Completing the square for a quartic potential on the half-line

A particle on the half-line x > 0, with ψ(0) = 0, has H = −d²/dx² + V with V = 9x⁴ (ħ²/2m = 1). E₀ is its lowest energy. Bound E₀ from below by factorizing H, and from above by a trial state.

Bounds are rounded outwards (lower ones down, upper ones up). Gaps, and the percentages by which bounds miss, come from the rounded numbers as printed.

Writing ψ = xf(x) makes f a radial function in 3 dimensions, with ∇²f = f″ + 2f′/x and weight x².

For real W(x), integrating ‖f′ + Wf‖² by parts gives H = A†A + U, with A = d/dx + W and U = V + div W − W², where div W = W′ + 2W/x (it is enough to treat f that vanish near x = 0). As A†A ≥ 0, E₀ ≥ inf U, and a number lies under U if the difference can be written with no negative term.

With W = ax, U = 9x⁴ − a²x² + 3a, and inf U is largest near a = 3.00. For W = 3x,
  div W = 9 and W² = 9x²
  U = 9x⁴ − 9x² + 9
  U − 27/4 = 9x⁴ − 9x² + 9/4 = 9(x² − 1/2)² ≥ 0
so E₀ ≥ 27/4 = 6.75.

With W = bx² + ax, U = (9 − b²)x⁴ − 2abx³ − a²x² + 4bx + 3a, and inf U is largest near a = 2.48 and b = 1.06. For W = 9x²/8 + 5x/2,
  div W = 9x/2 + 15/2 and W² = 81x⁴/64 + 45x³/8 + 25x²/4
  U = 495x⁴/64 − 45x³/8 − 25x²/4 + 9x/2 + 15/2
  U − 16885/2304 = (x − 5/6)²(495x²/64 + 465x/64 + 213/1280) + (103/320)(x − 5/12)² ≥ 0
so E₀ ≥ 16885/2304 > 7.328.

With W = kx² + bx + a, U = (9 − k²)x⁴ − 2bkx³ − (2ak + b²)x² + (4k − 2ab)x + 3b − a² + 2a/x, and inf U is largest near a = 0.237, b = 1.48 and k = 2.07. For W = 21x²/10 + 7x/5 + 11/40,
  div W = 42x/5 + 21/5 + 11/(20x) and W² = 441x⁴/100 + 147x³/25 + 623x²/200 + 77x/100 + 121/1600
  U = 459x⁴/100 − 147x³/25 − 623x²/200 + 763x/100 + 6599/1600 + 11/(20x)
  x(U − 389/50) = 459x⁵/100 − 147x⁴/25 − 623x³/200 + 763x²/100 − 5849x/1600 + 11/20 = (x − 5/6)²[(x − 1/3)²(459x/100 + 83/100) + 4(x − 5/12)² + 401x/30000 + 2/375] + 27x³/2500 + x²/300 ≥ 0
so E₀ ≥ 389/50 = 7.78.

Upper bound. The mean energy of any trial state is at least E₀. The state f = e^(−ax²/2) has ⟨xⁿ⁺²⟩/⟨xⁿ⟩ = (n + 3)/(2a), and kinetic energy 3a/2. So ⟨H⟩ = 3a/2 + 135/(4a²), which has a minimum near a = 3.56, and a = 7/2 gives E₀ ≤ 21/4 + 135/49 = 1569/196 < 8.006.

A more flexible state does better. Take f = (1 + 4x²/3)φ with φ = e^(−5x²/2), so that f′/φ = −20x³/3 − 7x/3. Averaging over the normalized φ², ⟨xⁿ⁺²⟩/⟨xⁿ⟩ = (n + 3)/10, so ⟨x²⟩ = 3/10, ⟨x⁴⟩ = 3/20, ⟨x⁶⟩ = 21/200 and ⟨x⁸⟩ = 189/2000. Then
  norm = ⟨16x⁴/9 + 8x²/3 + 1⟩ = 4/15 + 4/5 + 1 = 31/15
  kinetic = ⟨400x⁶/9 + 280x⁴/9 + 49x²/9⟩ = 14/3 + 14/3 + 49/30 = 329/30
  potential = ⟨16x⁸ + 24x⁶ + 9x⁴⟩ = 189/125 + 63/25 + 27/20 = 2691/500
and E₀ ≤ (329/30 + 2691/500)/(31/15) = 24523/3100 < 7.911.

So 7.780 ≤ E₀ ≤ 7.911, a gap of 1.7% of the zero-point energy. Numerically (uncertified) E₀ ≈ 7.9036. On the same scale the lower bounds 6.750, 7.328 and 7.780 miss it by 15%, 7.3% and 1.6%, and the upper bounds 8.006 and 7.911 by 1.3% and 0.094%. In the numerical state, and for the last W, ⟨A†A⟩ makes up 2% of E₀ − 389/50 and ⟨U − 389/50⟩ the other 98%.